Pairing of 10 active protons in the orbits above ¹³²Sn: quasi-spin bounds

Above a frozen core, the model keeps five levels (g7/2, d5/2, d3/2, h11/2, s1/2) at ε = 0, 1, 2.4, 2.8, 3 MeV, with room for 4, 3, 2, 6, 1 time-reversed pairs. Of the 10 protons, one in d3/2 and one in h11/2 stay unpaired (seniority 2), and their fixed energy 5.2 is left out. With p_j pairs in level j, and S₊ = Σ S_j₊ creating a pair in any state,
H = 2 p₂ + 4.8 p₃ + 5.6 p₄ + 6 p₅ − G S₊S₋, G = 1 MeV.
Bound the lowest energy E in this sector.

Bounds are rounded outwards (lower ones down, upper ones up), and the terms that go into them to the safe side. Gaps come from the printed numbers, unless stated otherwise.

Blocking leaves Ω = 4, 3, 1, 5, 1 places for 4 pairs. The levels are quasi-spins 2, 3/2, 1/2, 5/2, 1/2, with S_j₊S_j₋ = p_j(Ω_j − p_j + 1). The Fermi sea p = (4, 0, 0, 0, 0) gives E ≤ 0 − 1·(4·1) = −4. The total quasi-spin is ≤ 7, so its Casimir gives S₊S₋ ≤ 4·11 = 44 and E ≥ 0 − 1·44 = −44. The state φ that attains 44 fills each level to 2/7, and has energy (2/7)·44.8 − 44 ≤ −31.20.

Cauchy–Schwarz. With weights w = 0.29, 0.24, 0.09, 0.3, 0.08 of sum 1, S₊S₋ ≤ Σ S_j₊S_j₋/w_j, so H ≥ Σ f_j(p_j) with convex f_j:
f₁ = −(1/0.29) p(5 − p), increments −13.79, −6.90, 0, 6.90
f₂ = 2 p − (1/0.24) p(4 − p), increments −10.50, −2.17, 6.17
f₃ = 4.8 p − (1/0.09) p(2 − p), increments −6.31
f₄ = 5.6 p − (1/0.3) p(6 − p), increments −11.07, −4.40, 2.27, 8.93, 15.60
f₅ = 6 p − (1/0.08) p(2 − p), increments −6.50
The 4 smallest increments end at −6.90 (next: −6.50) and give p = (2, 1, 0, 1, 0), so E ≥ −20.69 − 10.5 + 0 − 11.067 + 0 ≥ −42.26.

Pair vibrations (RPA). Close the lowest level, with four pairs and energy 0. Let b = S_j₋/√Ω_j above and S_j₊/√Ω_j below. Then b†b is at most the number of excitations and [b, b†] ≤ 1, so Bogoliubov's sum of squares for true bosons, if stable, still bounds H from below. Give the bosons the coupling 0.11, and bound the other 0.89 of G by the Casimir. The modes solve
4/z + 3/(2 − z) + 1/(4.8 − z) + 5/(5.6 − z) + 1/(6 − z) = 1/0.11.
At z = 0.774 the left side is at most 5.1680 + 2.4470 + 0.2484 + 1.0361 + 0.1914 < 1/0.11, so this chemical potential is stable, and the root below that is ≤ 0.774. Its shift from the closed level gives the zero-point energy, so E ≥ 0 − (0.774 − 0) − 0.89·44 ≥ −39.94.

Barta. No off-diagonal element of H is positive, so E is at least the least local energy Hψ/ψ of any ψ > 0. With the amplitude Π x_j^p_j on each placement of the 4 pairs, Hψ/ψ = Σ 2ε_j p_j − G[4 + (Σ p_j/x_j)(Σ (Ω_j − p_j) x_j)]. For x = 1, 0.847, 0.7, 0.667, 0.652, the five lowest of the 40 fillings p and the highest are
(0, 0, 0, 4, 0): 22.4 − 1·(4 + 5.99701·8.56) ≥ −32.935
(0, 0, 1, 3, 0): 21.6 − 1·(4 + 5.92633·8.527) ≥ −32.934
(0, 0, 0, 3, 1): 22.8 − 1·(4 + 6.0315·8.575) ≥ −32.921
(0, 0, 1, 2, 1): 22 − 1·(4 + 5.96082·8.542) ≥ −32.918
(1, 3, 0, 0, 0): 6 − 1·(4 + 4.54192·7.687) ≥ −32.914
(2, 0, 0, 1, 1): 11.6 − 1·(4 + 5.033·7.909) ≥ −32.206
So E ≥ −32.935.

Two-level pieces. Write H as a sum of four pieces, each with one step of the spectrum and a share of G, so that E is at least the sum of their minima. With q pairs above level k, a piece is tridiagonal in q, for two quasi-spins that Perron–Frobenius makes maximal.
k | piece | quasi-spins | q | lowest ≥
1 | 2 q − 0.35 S₊S₋ | 2, 5 | 0 to 4 | −10.240
2 | 2.8 q − 0.49 S₊S₋ | 7/2, 7/2 | 0 to 4 | −16.831
3 | 0.8 q − 0.14 S₊S₋ | 4, 3 | 0 to 4 | −5.025
4 | 0.4 q − 0.02 S₊S₋ | 13/2, 1/2 | 0 to 1 | −0.830
Piece 1 has diagonal (−1.4, −3.6, −4.4, −3.8, −1.8) and off-diagonal −0.35·(√40, √108, 12, √112). Shifted by 10.240, its pivots are 8.84, 6.09, 3.67, 1.63, 0.014 > 0.
Piece 2 has diagonal (−7.84, −7.98, −6.16, −2.38, 3.36) and off-diagonal −0.49·(√112, √180, √180, √112). Shifted by 16.831, its pivots are 8.99, 5.86, 3.30, 1.34, 0.11 > 0.
Piece 4 has diagonal (−0.8, −0.28) and off-diagonal −0.02·(√40). Shifted by 0.830, its pivots are 0.0300, 0.017 > 0.
Summing all four, E ≥ −32.926.

The projected BCS state (S₁₊ + 0.86 S₂₊ + 0.7 S₃₊ + 0.67 S₄₊ + 0.65 S₅₊)⁴|blocked⟩/4! has a squared norm of about 190, the t⁴ coefficient of (1 + t)⁴ (1 + 0.7396 t)³ (1 + 0.49 t) (1 + 0.4489 t)⁵ (1 + 0.4225 t). It has ⟨p⟩ ≈ 1.56, 0.947, 0.228, 1.06, 0.202 and, from unrounded values, Σ 2ε_j⟨p_j⟩ ≤ 10.1458 and ⟨S₊S₋⟩ ≥ 42.68439, so E ≤ 10.1458 − 1·42.68439 ≤ −32.5385. Barta's least and greatest local energies Hψ/ψ for a converged ψ > 0 (40 components, 10 ms) give −32.5396 ≤ E ≤ −32.5395, with ⟨p⟩ ≈ 1.57, 0.945, 0.230, 1.06, 0.202. That upper bound is a gain of 28.5395 MeV on the sea, of which this projected state misses 0.0035%.

The column G = 1 gives the gap from each lower bound above to −32.5395, as a share of that gain. The other two use their own gains, and retuned, unrounded bounds.
method | G = 0.25 | G = 1 | G = 4 | time
Casimir | 349% | 40% | 8.5% | <1 ms
Cauchy–Schwarz | 53% | 34% | 28% | 60 ms
bosons | 162% | 26% | 5.6% | 80 ms
Barta | 38% | 1.4% | 0.065% | 20 ms
two-level pieces | 43% | 1.4% | 0.068% | 60 ms